Error bounds on the dipole moment μ_z of CuCO⁺

CuCO⁺ is linear, in the order Cu–C–O along z. It has Cu–C = 1.92 Å and C–O = 1.12 Å. Ĥ is the Coulomb Hamiltonian of 10 electrons (32 more are frozen) in 9 orbitals: 1δ⁴ 4π⁴ 11σ² of Hartree–Fock (RHF) in def2-TZVP, and the span of their 4 most occupied MP2 natural virtuals. Its rounded integrals define a finite-basis problem, not the continuum one. Energies are in mEh, with totals counted from E(RHF) = −1751.491 Eh. The Fock levels are 1δ −793 (100% on Cu), 4π −785 (94% on Cu), 11σ −743 (76% on Cu), 5π 1244 and 2δ 1501. Percentages are uncertified weights of orbitals on atoms and, below, of vectors in excitations i → a of the RHF determinant (only the largest are listed).

ψ is the lowest of 1368 ¹A₁ states (in C₂v), and A is the dipole moment μ_z, Σqz over all charges q, about the centre of nuclear charge (in D). Operators are projected on these states. Enclose ⟨A⟩ in ψ from the means E, a and standard deviations σ, Δ of Ĥ, A in trial states φ: configuration interaction truncated by excitation rank. A sharp floor under the second level may be used. Bounds are rounded outwards. Widths are taken from the printed bounds; other table entries, intermediate steps and diagnostics use unrounded values.

As an exception, ratios quoted in the text come from the printed numbers. Bounds on sin θ and the margin after ± are rounded up, and the worst-case cos θ down.

The one-electron matrix of A has the rounded eigenvalues 2.2, 2.51 (×2), 3.57 (×2), 3.99 (×2), 4 (×2), and the frozen electrons add −35.90. Filling the unrounded ones from either end with 5 pairs gives A₋ = −7.2 ≤ A ≤ A₊ = 3.3. Shell by shell, RHF gives −35.897 (frozen electrons) + 4×4.004 (1δ) + 4×3.178 (4π) + 2×2.202 (11σ) ≈ −2.76. The determinant's Δ² = 4×0.510² (4π → 5π) ≈ 1.02², and its σ² = 824² is 51% 1δ 4π → 5π 2δ, 27% 1δ² → 2δ² and 22% 4π² → 5π². The second ¹A₁ level (97% 4π → 5π), rounded down, is β = 1310. A verified Cholesky factorization of Ĥ − β plus a rank-one term proves that only ψ lies below it (this step needs the whole matrix, and is not timed below).

Write ψ = φ cos θ + χ sin θ, with χ ⊥ φ. Any admixture of levels above β adds to the spread of φ's energy, so (Temple, Eckart) tan θ ≤ σ/(β − E), which for CISD is 245.7/(1310 + 132.2): at worst, sin θ = 0.1680 and cos θ = 0.9857. If B ⪰ 0 has mean b in φ, Cauchy–Schwarz gives ⟨B⟩ ≥ ⟨ψ|B|φ⟩²/b ≥ (b cos θ − Δ sin θ)²/b for a positive bracket (Weinhold). Here a = −2.79 and Δ = 0.9380. For B = A + 7.2 the bracket is 4.41×0.9857 − 0.9380×0.1680 = 4.19, so ⟨A⟩ ≥ −7.2 + 4.19²/4.41 > −3.23. For B = 3.3 − A the bracket is 6.09×0.9857 − 0.9380×0.1680 = 5.85, so ⟨A⟩ ≤ 3.3 − 5.85²/6.09 ≈ −2.31. Without Δ, the bound a ± (A₊ − A₋) sin θ = −2.79 ± 1.77 is 3.8 times as wide.

The same steps for each trial state, with the milliseconds taken to find it, give:
φ | dimension | ms | E | σ | a | Δ | sin θ ≤ | lower | upper
RHF | 1 | <0.1 | 0.0 | 824 | −2.76 | 1.02 | 0.533 | −4.9 | −0.1
CISD | 66 | 0.4 | −132.2 | 246 | −2.79 | 0.938 | 0.168 | −3.23 | −2.31
CISDT | 276 | 3 | −133.4 | 215 | −2.78 | 0.935 | 0.148 | −3.15 | −2.37
CISDTQ | 717 | 29 | −138.6 | 63.0 | −2.78 | 0.930 | 0.0435 | −2.88 | −2.69
CISDTQ5 | 1116 | 120 | −138.9 | 27.7 | −2.783 | 0.929 | 0.0192 | −2.821 | −2.745
CISDTQ56 | 1322 | 200 | −138.9 | 10.0 | −2.784 | 0.929 | 0.00694 | −2.797 | −2.770

The RHF value, −2.7632, is first excluded by CISDTQ56, and that proves that correlation in this space lowers ⟨A⟩ by 0.006 to 0.034 D. ⟨A⟩ is negative, as RHF is the first to prove. The width at CISDTQ56 is 132% of 0.0204, the distance from RHF's −2.7632 to the uncertified true −2.7836.

Diagonalization (uncertified) gives E₀ = −138.92 and ⟨A⟩ = −2.7836, and locates the slack. For some of the trial states, the table compares the bound on sin θ that an exact E₀ would allow with the true value, and then shows what the error χ is made of and how much it changes ⟨A⟩:
φ | E − E₀ | Eckart's √((E − E₀)/(β − E₀)) | true sin θ | χ | unsigned cosine of χ and (A − a)φ | linear term, sin 2θ ⟨χ, Aφ⟩ | ⟨A⟩ − a
CISD | 6.7 | 0.069 | 0.029 | 73% quadruples | 0.15 | 0.0081 | 0.0074
CISDT | 5.5 | 0.062 | 0.027 | 89% quadruples | 0.084 | −0.0042 | −0.0042
CISDTQ | 0.32 | 0.015 | 0.0054 | 73% 5-fold excitations | 0.089 | 0.00091 | 0.00088
CISDTQ5 | 0.067 | 0.0068 | 0.0025 | 88% 6-fold excitations | 0.036 | −0.00016 | −0.00016
CISDTQ56 | 0.0072 | 0.0023 | 0.00073 | 97% 7-fold excitations | 0.0087 | 1.2×10⁻⁵ | 1.1×10⁻⁵

At CISDT, the bound on sin θ is 5.5 times the truth: it allows for an error only 1450 above E₀, while the root-mean-square excitation is 8060. For CISDT, (A − a)φ is 96% singles and χ mainly quadruples, and taking the two as parallel overstates the linear term 12-fold.

With CISDTQ56's sin θ ≤ 0.00694, other observables are bounded too:
observable | range | RHF | a | Δ | lower | upper
electric field gradient at O, Σq(3z² − r²)/r⁵ over all other charges q, about that nucleus (in a.u.) | [−1.223, −0.31] | −0.8384 | −0.8377 | 0.133 | −0.8396 | −0.8358
kinetic energy, ½Σp² over the 10 active electrons (in Eh) | [29, 148] | 89.17 | 88.79 | 16.7 | 88.55 | 89.03

Varying Cu–C, with new orbitals, CISDTQ56 gives:
Cu–C | β − E | σ | sin θ ≤ | range | a | Δ | lower | upper
1.70 Å | 1178 | 8.87 | 0.00754 | [−13.9, 8.2] | −2.947 | 2.27 | −2.982 | −2.911
1.92 Å | 1449 | 10.0 | 0.00694 | [−7.2, 3.3] | −2.784 | 0.929 | −2.797 | −2.770
2.10 Å | 1547 | 9.99 | 0.00646 | [−5.1, 2.31] | −2.885 | 0.461 | −2.891 | −2.878
2.30 Å | 1610 | 9.78 | 0.00608 | [−4.2, 2.91] | −3.1781 | 0.213 | −3.1808 | −3.1753

So ⟨A⟩ is higher at 1.92 Å than at any other value shown.